Temple's bound for an electron and 9 charges in a centred square antiprism

Centre 1 (charge 2) is at (0,0,0); centres 2–5 (charge −0.25) are at height z = 1.8, 2.4 from the z axis, at azimuths 0°, 90°, 180° and 270°; centres 6–9 (charge −0.25) are at height z = −1.8, 2.4 from the z axis, at azimuths 45°, 135°, 225° and 315°. They are held fixed. An electron in ℝ³, at distances r₁, …, r₉ from them, has H = −½Δ − 2/r₁ + 0.25/r₂ + … + 0.25/r₉ in atomic units. We enclose its ground energy E from a trial function's mean ⟨H⟩ and variance σ².

Bounds are rounded outwards (lower ones down, upper ones up), and gaps come from the printed numbers. Each basis's ⟨H⟩ and Eckart's numerator are rounded up, and ρ and Eckart's denominator down.

The point group D₄d makes the sites within {2–9} equivalent. The distances, which the sums use unrounded, are
site | to 1 | to 2–9 | others' charge/distance, summed | ⟨H⟩ in its 1s orbital
1 | – | 3 (×8) | −0.667 | −1.33
2 | 3 | 3.39 (×2), 4.04 (×2), 4.8, 5.71 (×2) | 0.256 | –

The ground state has no node, so the group leaves it unchanged, and all trial functions below are invariant too. If ρ is at most the next level of that symmetry, then ⟨(H−E)(H−ρ)⟩ ≥ 0, so E ≥ ⟨H⟩ − σ²/(ρ − ⟨H⟩) once ⟨H⟩ < ρ. Birman–Schwinger with N Sturmian shells on each of the 9 sites and a bounded tail certifies these floors under the first three such levels:
N | lowest | second | third | time
2 | −1.99 | −0.228 | −0.223 | 10 ms
4 | −1.72 | −0.0827 | −0.0812 | 20 ms
6 | −1.53 | −0.0433 | −0.0415 | 50 ms
8 | −1.45 | −0.0273 | −0.0252 | 0.1 s
12 | −1.39 | −0.0147 | −0.0121 | 1.2 s
14 | −1.369 | −0.01174 | −0.009043 | 2.9 s
So take ρ = −0.0118.

As a first trial function u, add up
e^(−0.25r₁²) + 9e^(−1.2r₁²) + 10e^(−8r₁²).
With T = −½Δ and V = T − H, normalized u has ⟨T⟩ = 1.97, ⟨V⟩ = 3.27, ‖Tu‖² = 13.84, 2⟨Tu,Vu⟩ = 32.23 and ⟨V²⟩ = 24.42. So ⟨H⟩ is in [−1.31, −1.30] and σ² = ‖Hu‖² − ⟨H⟩² ≈ 13.84 − 32.23 + 24.42 − 1.70, from unrounded integrals, is at most 4.34, which gives E ≥ −1.31 − 4.34/1.2882 ≥ −4.68.

Now give each site Gaussians with exponents 0.06×2.5ʲ, j = 0–31 for s, 1–10 for p, 1–6 for d and 2–4 for f, and keep their combinations of that symmetry; the interval integrals take 11 s. Temple uses the Ritz vector, and Lehmann's bound is Temple's maximized over the basis, which grows in j or in angular momentum, whichever gives the smaller σ². The split is the percentage of σ² within 0.08 of a site, from 0.08 to 0.8, and beyond 0.8 (uncertified).
basis | size | ⟨H⟩ | σ² ≤ | split | Temple | Lehmann | its gap/(−E)
s, j≤3 | 8 | −1.055 | 3.47 | 41/52/7 | −4.39 | −2.18 | 84%
s, j≤6 | 14 | −1.323 | 3.41 | 88/12/<1 | −3.93 | −2.09 | 58%
s, j≤10 | 22 | −1.333 | 0.729 | 100/<1/<1 | −1.89 | −1.67 | 25%
s, j≤15 | 32 | −1.3333 | 0.0769 | 100/<1/<1 | −1.392 | −1.387 | 4.0%
s, j≤20 | 42 | −1.33336 | 0.00791 | 99/<1/1 | −1.3394 | −1.3393 | 0.45%
s, j≤25 | 52 | −1.333367 | 0.000877 | 90/3/7 | −1.33404 | −1.33402 | 0.049%
s, j≤31 | 64 | −1.3333675 | 0.000139 | 39/20/41 | −1.333473 | −1.333464 | 0.0072%
sp, j≤31 | 84 | −1.3333746 | 9.72×10⁻⁵ | 53/11/36 | −1.333449 | −1.333447 | 0.0054%
spd, j≤31 | 108 | −1.3333767 | 9.07×10⁻⁵ | 59/12/29 | −1.333446 | −1.333442 | 0.0049%
spdf, j≤31 | 120 | −1.3333768 | 9.33×10⁻⁵ | 59/13/28 | −1.333448 | −1.333442 | 0.0049%
In the last row Temple's bound is 9.33×10⁻⁵/1.32 ≈ 7.1×10⁻⁵ under ⟨H⟩, and beats the Sturmian floor −1.369.

Raising the top exponent from 55879 to 5.5×10⁶ divides σ² by 9.7 and lifts Temple's bound by 0.053, while the unrounded ⟨H⟩ moves by 5×10⁻⁸. A missing cusp costs variance in proportion to (charge × ψ)² at the site. The best ψ has |ψ| = 1.6 at {1} and |ψ| = 0.0034 at {2–9}, which, counting every site, predicts shares of 100% and <1%; within 0.08 of the sites, the row s, j≤15 has 100% and <1%. In the row s, j≤3, Lehmann's vector cuts Temple's error, measured from −1.3333768, 3.6-fold although only 21% of it is the wanted state; 61% is the last row's second Ritz state, at 0.0306.

Leaving out some of the 120 functions moves the two unrounded bounds as follows:
left out | ⟨H⟩ rises by | Lehmann falls by
j>10 | 4.8×10⁻⁵ | 0.33
exponents up to 0.15 | 2.1×10⁻⁶ | 5.0×10⁻⁶
p | 3.4×10⁻⁶ | 1.3×10⁻⁵
d | 1.6×10⁻⁶ | 4.4×10⁻⁶
f | 1.1×10⁻⁷ | 1.4×10⁻⁷
those on {1} | 0.56 | 0.84
those on {2–9} | 1.9×10⁻⁵ | 4.8×10⁻⁵

With ρ = −0.228 from N = 2, Temple's last gap would be 8.4×10⁻⁵ in place of 7.1×10⁻⁵. Lehmann's method can't use the third floor, −0.00905, as the second Ritz value, 0.03058, isn't clearly under it. By Eckart's inequality, at most (⟨H⟩ − E)/(ρ − E) ≤ 6.6×10⁻⁵/1.32 ≤ 5.0×10⁻⁵ of the last Ritz vector's squared norm lies outside the true state. Altogether −1.333442 ≤ E ≤ −1.3333768.